Choosing moments to bound the energy of a seven-site cluster with eight bonds in the Hubbard model

The seven sites have one orbital each, and the eight bonds are 1–2–3–4, 6–7, 1–5, 3–5, 3–6 and 3–7. The Hamiltonian is H = −t Σ hᵢⱼ + U Σ nᵢ↑nᵢ↓, where hᵢⱼ = Σσ (c†ᵢσ cⱼσ + h.c.) hops along a bond. Here t = 1 and U = 8, so energies are in units of t.

E₀ is the lowest energy of this finite lattice model with eight electrons. Which of 11 families of constraints raise a lower bound on it most?

Bounds are rounded outwards (lower ones down, upper ones up), and in the table of candidates, shares between 1.5% and 2% are rounded down. Unless stated otherwise, gaps and percentages come from the printed numbers.

The one-electron levels are −2.648, −1.275, −0.292, 0, 0.862, 1 and 2.353, so eight free electrons close a shell below a gap of 0.862, at a total of −8.43. With the interaction, the best determinant found, which breaks spin symmetry with |n↑ − n↓| up to 0.95, gives E₀ ≤ 4.732, and a Lanczos vector of spin 0 over 1225 determinants gives E₀ ≤ 4.176. Their difference, 0.556, serves as the correlation energy.

A ground state makes the matrix ⟨A†B⟩ positive semidefinite for A, B in any list of operators, and has ⟨A†(Σnᵢ − 8)⟩ = 0, so the least ⟨H⟩ under these conditions is a lower bound. The first list has 1, cᵢσ, nᵢ, nᵢ↑nᵢ↓, cᵢ↑cᵢ↓, the spins Sᵢ and their adjoints. Averaging over spin rotations and the four permutations of the sites that preserve H leaves 92 unknown moments, and the bound is −0.174. No state has the optimal moments found. They make site 3 empty, single and double with probabilities p₀ = 0.000, p₁ = 1.000 and p₂ = 0.000, for which Cauchy–Schwarz limits √(⟨h₂₃⟩² + ⟨h₃₄⟩² + ⟨h₃₅⟩² + ⟨h₃₆⟩² + ⟨h₃₇⟩²) to √(8p₁)(√p₀ + √p₂) = 0.00, yet they have √(0.652² + 1.580² + 0.652² + 0.570² + 0.570²) = 2.00.

At site 3 the equations of motion are
  [c₃↑, H] = −c₂↑ − c₄↑ − c₅↑ − c₆↑ − c₇↑ + 8n₃↓c₃↑,
  [n₃↓c₃↑, H] = 8n₃↓c₃↑ − (n₃↓c₂↑ − S⁻₃c₂↓ + c†₂↓c₃↑c₃↓) − (n₃↓c₄↑ − S⁻₃c₄↓ + c†₄↓c₃↑c₃↓) − (n₃↓c₅↑ − S⁻₃c₅↓ + c†₅↓c₃↑c₃↓) − (n₃↓c₆↑ − S⁻₃c₆↓ + c†₆↓c₃↑c₃↓) − (n₃↓c₇↑ − S⁻₃c₇↓ + c†₇↓c₃↑c₃↓).
They suggest some of these 11 candidates, each taken together with adjoints, spin-rotated images and i ↔ j:
- Hubbard operators: nᵢ↓cᵢ↑ on the 7 sites
- bond hops: c†ᵢσ cⱼσ′ on the 8 bonds
- bond pairs: cᵢσ cⱼσ′ on the 8 bonds
- spin-dressed electrons: Sᶻᵢcⱼ↑ + S⁻ᵢcⱼ↓ on the 8 bonds
- charge-dressed electrons: nᵢcⱼ↑ on the 8 bonds
- spin-3/2 operators: S⁺ᵢcⱼ↓ on the 8 bonds
- spin twists: Sᵢ×Sⱼ on the 8 bonds
- distant spin dressings: Sᶻᵢcₖ↑ + S⁻ᵢcₖ↓ on the 10 pairs i, k two bonds apart
- distant hops: c†ᵢσ cₖσ′ on the 10 pairs i, k two bonds apart
- two-site density matrices: ρ ⪰ 0 on the 8 bonds
- three-site density matrices: ρ ⪰ 0 on the 13 connected triples

Each round tries every candidate left. The table gives the share of the remaining gap that it closes, and the best is kept. A row ends when its family is kept. Nothing tried in round 6 reaches 2%, so we stop there. Figures for sets whose bounds aren't printed use unrounded values.

candidate | round 1 | round 2 | round 3 | round 4 | round 5 | round 6
Hubbard operators | 68% | 59%
bond hops | 60% | 33% | 1.5% | 1% | 0.3% | 0.5%
bond pairs | 35% | 13% | <0.1% | 0.3% | 0.2% | 0.1%
spin-dressed electrons | 0% | 42% | 36%
charge-dressed electrons | 30% | 5% | 6% | 19%
spin-3/2 operators | 0% | 15% | 0.2% | <0.1% | 0% | 0%
spin twists | 0% | 19% | 0% | 0% | 0% | 0%
distant spin dressings | 0% | 3% | 12% | 15% | 21%
distant hops | 4% | 9% | 0% | 0% | 1% | 0.3%
two-site density matrices | 47% | 0% | 0% | 0% | 0% | 0%
three-site density matrices | 82%

round | added | moments | largest block | seconds for the kept set | E₀ ≥ | gap/correlation energy
1 | three-site density matrices | 518 | 10 | 0.3 | 3.375 | 144%
2 | Hubbard operators | 524 | 10 | 0.3 | 3.848 | 59%
3 | spin-dressed electrons | 564 | 19 | 0.4 | 3.966 | 38%
4 | charge-dressed electrons | 639 | 28 | 0.5 | 4.005 | 31%
5 | distant spin dressings | 844 | 37 | 0.8 | 4.041 | 24%

The spin-dressed electrons work together with the three-site density matrices: they raise the bound by under 0.001 in round 1, but by 0.336 in round 2. Once the three-site density matrices are in, the gain from Hubbard operators falls from 2.974 to 0.473. Leaving one family out of the final set multiplies its gap by 1.88 (three-site density matrices), 2.8 (Hubbard operators), 1.92 (spin-dressed electrons), 1.34 (charge-dressed electrons) and 1.27 (distant spin dressings).

Here are some uncertified moments of the optima found, beside the symmetry-averaged trial state's.

moment | round 1 | round 2 | round 5 | trial state
⟨n₁⟩ | 1.127 | 1.133 | 1.095 | 1.033
⟨n₂⟩ | 1.153 | 1.139 | 1.114 | 1.052
⟨n₃⟩ | 1.172 | 1.222 | 1.243 | 1.276
⟨n₄⟩ | 1.099 | 1.067 | 1.088 | 1.096
⟨n₆⟩ | 1.148 | 1.151 | 1.173 | 1.246
⟨n₁↑n₁↓⟩ | 0.171 | 0.156 | 0.120 | 0.062
⟨n₂↑n₂↓⟩ | 0.186 | 0.160 | 0.137 | 0.078
⟨n₃↑n₃↓⟩ | 0.241 | 0.269 | 0.285 | 0.318
⟨n₄↑n₄↓⟩ | 0.113 | 0.077 | 0.097 | 0.104
⟨n₆↑n₆↓⟩ | 0.157 | 0.164 | 0.183 | 0.248
⟨h₁₂⟩ | 0.925 | 0.712 | 0.679 | 0.622
⟨h₂₃⟩ | 0.883 | 0.721 | 0.630 | 0.542
⟨h₃₄⟩ | 0.878 | 0.743 | 0.692 | 0.688
⟨h₃₆⟩ | 0.744 | 0.575 | 0.613 | 0.696
⟨h₆₇⟩ | 0.324 | 0.595 | 0.551 | 0.491
⟨S₁·S₂⟩ | −0.330 | −0.261 | −0.311 | −0.414
⟨S₂·S₃⟩ | −0.276 | −0.168 | −0.127 | −0.136
⟨S₃·S₄⟩ | −0.352 | −0.362 | −0.217 | −0.199
⟨S₃·S₆⟩ | −0.186 | −0.021 | −0.039 | −0.017
⟨S₆·S₇⟩ | 0.150 | −0.134 | −0.072 | 0.125

With the multipliers checked in interval arithmetic, the families kept give 4.041 ≤ E₀ ≤ 4.176. For other values of U, here is the bracket with the first list and Hubbard operators, and the share of it that one more family closes.

U | −8 | −2 | 1 | 2 | 4 | 16
E₀ ≤ | −34.464 | −13.855 | −6.128 | −4.099 | −0.716 | 12.768
E₀ ≥ | −35.106 | −14.068 | −6.225 | −4.539 | −1.844 | 11.256
bond hops | 8% | 15% | 30% | 24% | 11% | 6%
bond pairs | 0% | 0% | 0% | 7% | 1% | 0%
spin-dressed electrons | 24% | 45% | 77% | 77% | 57% | 69%
charge-dressed electrons | 55% | 58% | 56% | 32% | 26% | 49%
spin-3/2 operators | 0% | 0% | 0% | 0% | 0% | 0%
spin twists | 0% | 0% | 0% | 0% | 0% | 0%
distant spin dressings | 7% | 31% | 47% | 40% | 32% | 25%
distant hops | 0% | 0% | 0% | 1% | 1% | 0%
two-site density matrices | 15% | 12% | 11% | 22% | 26% | 63%
three-site density matrices | 61% | 50% | 58% | 68% | 65% | 84%